Barta's bound for the XXZ model on a ring of 11 with second-neighbour bonds

For 11 spins 1/2, H = Σ (−SᵢˣSⱼˣ − SᵢʸSⱼʸ + 0.5 SᵢᶻSⱼᶻ) over 22 bonds: the path 1–2–…–11, 1–3, 1–10, 1–11, 2–4, 2–11, 3–5, 4–6, 5–7, 6–8, 7–9, 8–10, 9–11. Bound the lowest energy E with total Sᶻ = 1/2, and the step from E to the lowest energy with Sᶻ = 3/2.

Bounds are rounded outwards (lower ones down, upper ones up) unless marked “about”, and the stars' minima are rounded down. Errors and the step's range come from the printed bounds.

Every exchange element is −1/2, though the graph has odd loops, so E ≥ min Hψ/ψ for any ψ > 0 on the 462 configurations with 5 spins down. If a counts antiparallel bonds, ψ = 1 has Hψ/ψ = 2.75 − 0.75a. As a is at most 16 and averages 22×2×5×6/(11×10) = 12, −9.25 ≤ E ≤ −6.250.

Take ψ = tᵃ with t = 1.16. Exchanging an antiparallel bond's spins adds −½t^(the change in a) to the diagonal energy. The worst configuration at each a:
a | configurations | down spins of the worst | Hψ/ψ
16 | 11 | {1,2,5,6,9} | −1.25 − ½(2 + 12t⁻² + 2t⁻⁴) ≥ −7.262
14 | 143 | {1,2,5,7,9} | −0.75 − ½(2t² + 6 + 6t⁻²) ≥ −7.326
12 | 187 | {1,2,3,7,8} | −0.25 − ½(6t² + 6) ≥ −7.287
10 | 88 | {1,2,3,5,7} | 0.25 − ½(t⁴ + 6t² + 3) ≥ −6.193
8 | 22 | {1,2,3,4,6} | 0.75 − ½(2t⁴ + 5t² + t⁻²) ≥ −4.797
6 | 11 | {1…5} | 1.25 − ½(4t⁴ + 2t²) ≥ −3.717
So E ≥ −7.326. Raising t worsens the row a = 12, and lowering it a = 14. Numerically, those values of a hold 31% and 55% of the true state's weight.

For comparison, a star of d bonds with Sᶻ = m has its lowest level at −Δ/4 − ½√((d+1)²/4 + (Δ² − 1)m²) if |m| ≤ (d − 1)/2, where Δ = 0.5 is the zz coupling. Its polarized states, at Δd/4, lie higher. H is half the sum of the stars of 4 bonds around every site, with the minima −0.125 − ½√(2.5² − 0.75×0.5²), so E ≥ ½(−11×1.357) = −7.4635.

The eigenvector certifies −6.87100 ≤ E ≤ −6.87099. Barta's and Rayleigh's bounds, each optimized, with parameters counted after symmetry and errors relative to that upper end:
  tᵃ (1 parameter): −7.319 (6.5%) and −6.826 (0.65%)
  a factor per bond and site (2 parameters): −7.312 (6.4%) and −6.832 (0.57%)
  + pairs at distance 2 (4 parameters): −6.959 (1.3%) and −6.8697 (0.019%)
  + all pairs (4 parameters): −6.959 (1.3%) and −6.8697 (0.019%)
Rayleigh's best t is about 1.239, and at its unrounded value Barta's bound is about −7.9.

With 4 spins down, such functions give [−6.275, −6.19957]. So by them alone the step lies between −6.275 + 6.8697 = 0.5947 and −6.19957 + 6.959 = 0.75943. That sector's eigenvector certifies [−6.20036, −6.20035], and the two eigenvectors narrow the difference to [0.67063, 0.67065].